Lower bounds from smaller clusters, for a negative biexciton with hole mass 5 and electron mass 1

Five point charges move in continuous three-dimensional space, with H = Σ pᵢ²/2mᵢ + Σᵢ<ⱼ qᵢqⱼ/rᵢⱼ and ħ = 1. Particles 1 to 5 have charges +1, +1, −1, −1, −1 and masses 5, 5, 1, 1, 1. E is the bottom of the spectrum, at zero total momentum. No exclusion principle is imposed, as if identical particles were bosons or all had different internal states. Labels such as 13 name groups of particles. Bound E by splitting H.

Bounds are rounded outwards (lower ones down, upper ones up). Gaps, and percentages of them, come from the printed numbers.

If H is split into pieces, E is at least the sum of their ground energies. An attraction −g/r with kinetic energy νk²/2, where the momentum k is conjugate to the separation, has the ground energy −g²/(2ν). An isolated pair has ν = 1/mᵢ + 1/mⱼ:
attracting pairs | g | ν | energy alone
13, 14, 15, 23, 24, 25 | 1 | 1.2 | −5/12

Drop the repulsions (12, 34, 35, 45) and divide each particle's kinetic energy equally among its attractions. Rounded down, the pairs get ν₁₃ = ν₁₄ = ν₁₅ = ν₂₃ = ν₂₄ = ν₂₅ = 17/30, so E ≥ −½[6 × 1/(17/30)] ≥ −5.2942. Tuning the shares was found to gain under 1%.

At zero total momentum p₁ can be eliminated, and any combination Σcₙpₙ with cⱼ − cᵢ = 1 (and c₁ = 0) is conjugate to the separation of i and j. A semidefinite program picks
k₁₃ = 0.297p₂ + p₃ + 0.187p₄ + 0.187p₅, ν₁₃ = 0.754
k₁₄ = 0.297p₂ + 0.187p₃ + p₄ + 0.187p₅, ν₁₄ = 0.754
k₁₅ = 0.297p₂ + 0.187p₃ + 0.187p₄ + p₅, ν₁₅ = 0.754
k₂₃ = −0.297p₂ + 0.703p₃ − 0.111p₄ − 0.111p₅, ν₂₃ = 0.754
k₂₄ = −0.297p₂ − 0.111p₃ + 0.703p₄ − 0.111p₅, ν₂₄ = 0.754
k₂₅ = −0.297p₂ − 0.111p₃ − 0.111p₄ + 0.703p₅, ν₂₅ = 0.754
To three decimals, Σνk² is 0.399p₂² + 1.198p₃² + 1.198p₄² + 1.198p₅² + 0.4p₂·p₃ + 0.4p₂·p₄ + 0.4p₂·p₅ + 0.4p₃·p₄ + 0.4p₃·p₅ + 0.4p₄·p₅, and twice the kinetic energy is 0.4p₂² + 1.2p₃² + 1.2p₄² + 1.2p₅² + 0.4p₂·p₃ + 0.4p₂·p₄ + 0.4p₂·p₅ + 0.4p₃·p₄ + 0.4p₃·p₅ + 0.4p₄·p₅. Unrounded, the latter minus the former is positive semidefinite. So E ≥ −½[6 × 1/0.754] ≥ −3.9788.

A triple can also keep part of a repulsion. Each takes a positive part of the kinetic form, which fixes its three ν (rounded here, with their shares of the isolated values; the rest of each is spent in triples that lack that pair). Its energy is at least inf (hφ)/φ for its Hamiltonian h and any φ > 0 (Barta). Here log φ is a polynomial of 255 terms in compactified distances, and Bernstein expansions verify the infimum. With optimized shares:
134 (and likewise 135, 145, 234, 235, 245): potential −0.365/r₁₃ − 0.365/r₁₄ + 0.5/r₃₄, with ν₁₃ = 0.3168 (26%), ν₁₄ = 0.3168 (26%), ν₃₄ < 0.0001. Its pair 13 alone would have −0.2103, and the triple is above −0.21059.
123 (and likewise 124, 125): potential −0.27/r₁₃ − 0.27/r₂₃ + (1/3)/r₁₂, with ν₁₃ = 0.3102 (26%), ν₂₃ = 0.3102 (26%), ν₁₂ < 0.0001. Its pair 13 alone would have −0.1175, and the triple is above −0.11806.
So E ≥ −6 × 0.21059 − 3 × 0.11806 ≥ −1.6178.

From above, 300 correlated Gaussians give E ≤ −0.9537, in ball arithmetic. Relative to that energy:
pieces | E ≥ | gap | seconds
pairs, equal shares | −5.2942 | 455% | –
pairs, mixed momenta | −3.9788 | 317% | 0.02
triples | −1.6178 | 70% | 33
Thus −1.6178 ≤ E ≤ −0.9537, from the row for triples. Triples close 78% of the gap that pairs leave.

The rest is uncertified. The triples' own trial energies add up to −1.6141, so up to about 0.56% of their gap comes from bounding them, and the rest from the splitting. With the repulsions dropped, the best triples would give about −3.80. In the Gaussian state the repulsion is 0.454 (12) and 1.01 (34, 35, 45), or 48% of the pairs' gap of 3.0251. Each triple's mean in that state exceeds its bound. The last column is the loss, relative to |E|, of the best splitting without that triple and its copies.
triple | mean | excess, over all copies | loss without it
134 (×6) | −0.12281 | 0.52668 | 107%
123 (×3) | −0.07228 | 0.13734 | 37%

The relaxations' optimal ⟨1/r⟩, beside the Gaussian state's:
pairs | coupling | pairs' optimum | triples' optimum | Gaussians
12 | +1 | dropped | 0.23 | 0.454
13, 14, 15, 23, 24, 25 | −1 | 1.33 | 0.58 | 0.561
34, 35, 45 | +1 | dropped | under 0.003 | 0.336